Quantum energy of a crystal with the Heusler structure at T = 1/2

An infinite crystal has lattice vectors (0, 2, 2), (2, 0, 2) and (2, 2, 0), with A of mass 2 at (0, 0, 0), B of mass 1 at (1, 1, 1), (3, 3, 3) and C of mass 8 at (2, 2, 2). Each pair along a unit vector n has energy ½κ(n·(u − u′))² in its displacements, with κ = 2 at distance √3 and κ = 1 at distance 2. With ħ and Boltzmann's constant 1, bound W, the excess of the quantum over the classical mean energy per mode.

Bounds are rounded outwards (lower ones down, upper ones up), and the gaps between them come from the printed numbers.

W is the mean of g = T(y coth y − 1), y = √x, over the eigenvalues x = ω² of D, the matrix of force constants with each row divided by the mass of its site. As a sum of 2Tx/(x + ν²) over Matsubara frequencies ν, g(x) has derivatives of alternating sign. Since (a − b)² ≤ 2a² + 2b² for each spring, x is at most twice the highest ω² of one atom with the rest clamped, so x ≤ 44/3.

Site A has eight springs of 2 to mass 1 and six springs of 1 to mass 8, so its own block of D has eigenvalues 11/3, 11/3, 11/3 and it adds to tr D² 3×(11/3)² + 8×2 + 6×1/16 = 1361/24.
Each of the two sites B has four springs of 2 to mass 8, four springs of 2 to mass 2 and six springs of 1 to mass 1, so its own block of D has eigenvalues 22/3, 22/3, 22/3 and it adds to tr D² 3×(22/3)² + 4×1/2 + 4×2 + 6×1 = 532/3.
Site C has eight springs of 2 to mass 1 and six springs of 1 to mass 2, so its own block of D has eigenvalues 11/12, 11/12, 11/12 and it adds to tr D² 3×(11/12)² + 8×1/2 + 6×1/16 = 331/48.

For k = 0, 1, …, the moments mₖ = ⟨xᵏ⟩ begin 1, 77/16, 20077/576, 219941/768, 68699959/27648, then about 22245.2. The means of (44/3 − x)xᵏ begin 473/48, 20579/576, 1554083/6912, 47428889/27648, then about 14198.6. These means, and the rules and series below, use the unrounded moments.

A Gauss, Radau or Lobatto rule replaces the spectrum by a few weighted nodes with the same moments up to order K, fixing none, one or both ends of x's range as nodes. The others are the roots of a polynomial that is orthogonal under the weight which vanishes at those ends. The rule integrates a Hermite interpolant of g, whose remainder has one sign, so rules with a node at 0 give lower bounds and the others upper bounds.
K = 1: Lobatto gives (43/64) g(0) + (21/64) g(44/3), so W ≥ 0.464.
   Gauss gives g(77/16), so W ≤ 0.625.
K = 2: Radau gives 0.3355 g(0) + 0.6645 g(7.243), so W ≥ 0.570.
   Radau gives 0.89250 g(3.6256) + 0.1075 g(44/3) ≈ 0.4420 + 0.1523, so W ≤ 0.595.
K = 3: Lobatto gives 0.2848 g(0) + 0.67799 g(6.2932) + 0.037212 g(44/3) ≈ 0 + 0.52276 + 0.05272, so W ≥ 0.5754.
   Gauss, from the roots of 1940184x² − 19680534x + 27085705, gives 0.537805 g(1.6421) + 0.462195 g(8.5015) ≈ 0.13324 + 0.44669, so W ≤ 0.5800.
K = 4: Radau, from the roots of x² − 12.102436x + 28.147498, gives 0.1691 g(0) + 0.4524291 g(3.140936) + 0.378447 g(8.96150) ≈ 0 + 0.198545 + 0.380083, so W ≥ 0.57862.
   Radau, from the roots of x² − 9.44633x + 11.4322, gives 0.495932 g(1.42527) + 0.49466 g(8.0211) + 0.009405 g(44/3) ≈ 0.107943 + 0.458022 + 0.013324, so W ≤ 0.57929.

Gaps are relative to the last row's midpoint, W ≈ 0.579.
K | W ≥ | W ≤ | gap/W
5 | 0.57879 | 0.57894 | 0.026%
6 | 0.578888 | 0.578911 | 0.0040%
7 | 0.5788933 | 0.5788975 | 0.00073%
8 | 0.57889641 | 0.57889695 | 9.3×10⁻⁵%
These rules and 12 exact moments took 3 s. The Wigner–Kirkwood series begins with about 0.8021 − 0.3873 + 0.3030 − 0.2629 ≈ 0.4549. Over a range of T, K = 8 gives:
T | W ≥ | W ≤
2 | 0.194750 | 0.194751
1 | 0.360424 | 0.360425
1/2 | 0.578896 | 0.578897
1/4 | 0.76507 | 0.76524
1/8 | 0.8789 | 0.8813

Taking diagonal elements on C alone, with moments 1, 11/12, 331/144, 25175/1728, 835759/6912, 88960379/82944, …, bounds its kinetic energy per coordinate: 0.317924043 ≤ ⟨p²/2m⟩ ≤ 0.317924102, where classically it is 1/4.